Bounds on the spin states of a square-planar d³ complex

The cluster has seven orbitals and seven electrons, with model parameters in eV:
- ion A: orbitals xz, yz, xy, z² and x²−y² at ε = −3.8, with x²−y² raised by 0.5; U = 4, J = 0.8
- ligand L: orbitals z² and x²−y² at ε = 0; no interaction
Each atom has Σ εᵢnᵢ + U Σ nᵢ↑nᵢ↓, plus Kanamori's (U − 5J/2)nᵢnⱼ − 2J Sᵢ·Sⱼ + J(c†ᵢ↑c†ᵢ↓cⱼ↓cⱼ↑ + h.c.) for each pair of its orbitals. The hopping −t Σσ (c†ᵢσ cⱼσ + h.c.) has t = 1 for A(z²)–L(z²); t = 1.7 for A(x²−y²)–L(x²−y²). Ligand orbitals are named after the d orbitals whose symmetry they share.

E(S) is this finite model's lowest energy with total spin S, measured from −6.6 eV, the rounded minimum without hopping. Which spin is lowest, and how much of the Hilbert space does a proof need?

Bounds are rounded outwards (lower ones down, upper ones up, after a tiny safety margin that can shift even round values). Differences and percentages come from the printed numbers.

Write n(s) for an atom with n electrons and spin s. The atomic multiplets used below are
- A: 3(3/2) at −6.6; 3(1/2) at −4.2; 4(2) at −5.6 and −5.1; 4(1) at −2.4, −1.9 and −1.836; 4(0) at −0.8 and −0.3; 5(5/2) at −2.5; 5(3/2) at 1.5; 5(1/2) at 3.757 and 5.643
- L: 0 for any filling

Sort the states of spin S into classes by the multiplet on each atom. If a state's parts have lengths xₖ, then ⟨H⟩ ≥ Σ fₖxₖ² − 2Σ τₖₗxₖxₗ, where fₖ is class k's atomic energy and τₖₗ, for l < k, is the norm of the hopping between two classes. So this comparison matrix's lowest eigenvalue bounds E(S) from below. H also conserves the parity of the electron count in each of {A(z²), L(z²)}, {A(x²−y²), L(x²−y²)}, A(xz), A(yz) and A(xy), so each parity sector can have its own matrix, and E(S) is at least the least of their bounds. Numerically a lowest state lies in (even, even, odd, even, even) for S = 1/2 and (even, even, odd, odd, odd) for S = 3/2 and 5/2. There the matrix has 36 classes for S = 1/2, 16 classes for S = 3/2 and seven classes for S = 5/2, of which the table lists the main ones.

class | A L | f | τ to earlier rows, S = 1/2 | τ to earlier rows, S = 3/2 | τ to earlier rows, S = 5/2 | x² at the bound, S = 3/2 | true weight
1 | 3(3/2) 4(0) | 0 | no such state | – | no such state | 0.440 | 0.500
2 | 4(2) 3(1/2) | 1 | no such state | 1.12 to 1 | – | 0.180 | 0.161
3 | 4(2) 3(1/2) | 1.5 | no such state | 1.90 to 1 | – | 0.215 | 0.217
4 | 3(1/2) 4(0) | 2.4 | – | no such state | no such state | – | –
5 | 5(5/2) 2(0) | 4.1 | no such state | no such state | 1.20 to 2, 0.707 to 3 | – | –
6 | 5(5/2) 2(1) | 4.1 | no such state | 1.86 to 2, 1.10 to 3 | 1.42 to 2, 0.837 to 3 | 0.045 | 0.043
7 | 4(1) 3(1/2) | 4.2 | 1.22 to 4 | 0.866 to 1 | no such state | 0.024 | 0.016
8 | 4(1) 3(1/2) | 4.7 | 2.08 to 4 | 1.47 to 1 | no such state | 0.037 | 0.034
9 | 4(1) 3(1/2) | 4.764 | 0.522 to 4 | no such state | no such state | – | –
10 | 4(0) 3(1/2) | 5.8 | 0.707 to 4 | no such state | no such state | – | –
11 | 4(0) 3(1/2) | 6.3 | 1.20 to 4 | no such state | no such state | – | –
12 | 5(3/2) 2(1) | 8.1 | 1.96 to 7, 1.15 to 8 | 0.931 to 2, 0.548 to 3, 1.55 to 7, 0.913 to 8 | 1.52 to 2, 0.894 to 3 | 0.012 | 0.005
13 | 5(1/2) 2(0) | 10.357 | 1.07 to 7, 1.01 to 8, 0.784 to 9, 0.618 to 10, 0.583 to 11 | no such state | no such state | – | –
14 | 5(1/2) 2(0) | 12.243 | 0.594 to 7, 1.82 to 8, 0.338 to 9, 0.343 to 10, 1.05 to 11 | no such state | no such state | – | –
the rest | … | … | … | … | … | 0.047 | 0.024

With their entries unrounded, the whole matrices' lowest eigenvalues are at least −0.298, −2.675 and −0.438. Next, keep all states below a cut in f. Alone they give an upper bound. Keeping their coupling to the rest, whose own block is replaced by floors from its comparison matrix, gives a lower bound. For S = 3/2 the cuts keep 10, 20, 91, 207 and 292 of 392 states. The last row is a verified diagonalization, and the others took 3.8 s in all.

method | E(1/2) | E(3/2) | E(5/2)
classes by charge alone | ≥ −0.237 | ≥ −3.159 | ≥ −0.409
classes by multiplet | ≥ −1.588 | ≥ −3.399 | ≥ −1.060
classes by multiplet and parity | ≥ −0.298 | ≥ −2.675 | ≥ −0.438
cut at 1 eV | ≥ −0.298 | [−2.675, 0.001] | ≥ −0.438
cut at 3 eV | [−0.298, 2.401] | [−2.646, −1.629] | [−0.426, 1.001]
cut at 6 eV | [−0.213, 0.764] | [−2.497, −2.141] | [−0.187, 0.122]
cut at 10 eV | [0.114, 0.424] | [−2.437, −2.379] | [−0.180, −0.107]
cut at 16 eV | [0.164, 0.196] | [−2.424, −2.417] | [−0.180, −0.179]
all states | [0.1666, 0.1667] | [−2.4237, −2.4236] | [−0.1793, −0.1792]

For S = 3/2 the multiplet bound in the sector shown misses the last row's upper end by 0.2514 eV, or 10% of |E(3/2)|, which measures the gain from hopping. Making the true state's couplings between classes all negative changes nothing, so the slack comes from its parts not attaining the norms and floors. Finer classes needn't help: for S = 1/2, 3/2 and 5/2, splitting the charge classes by multiplet lowers the bound. The ground state is a quartet, as the same diagonalization puts the spins not shown at or above 4.09 eV, and the sextet is 2244.3 to 2244.5 meV higher. Given its upper bound, the rows down to classes by charge alone already exclude the other spins shown.

With every hopping scaled, the bound by multiplet and parity and a numerical eigenvector give these brackets.

factor | E(1/2) | E(3/2) | E(5/2) | width/|E(3/2)|
0.25 | [2.190, 2.207] | [−0.2486, −0.2441] | [0.9064, 0.9114] | 1.8%
0.5 | [1.614, 1.701] | [−0.862, −0.821] | [0.612, 0.662] | 5.0%
1.5 | [−2.847, −1.731] | [−4.960, −4.335] | [−1.819, −1.294] | 14%
2 | [−5.765, −3.832] | [−7.536, −6.432] | [−3.377, −2.569] | 17%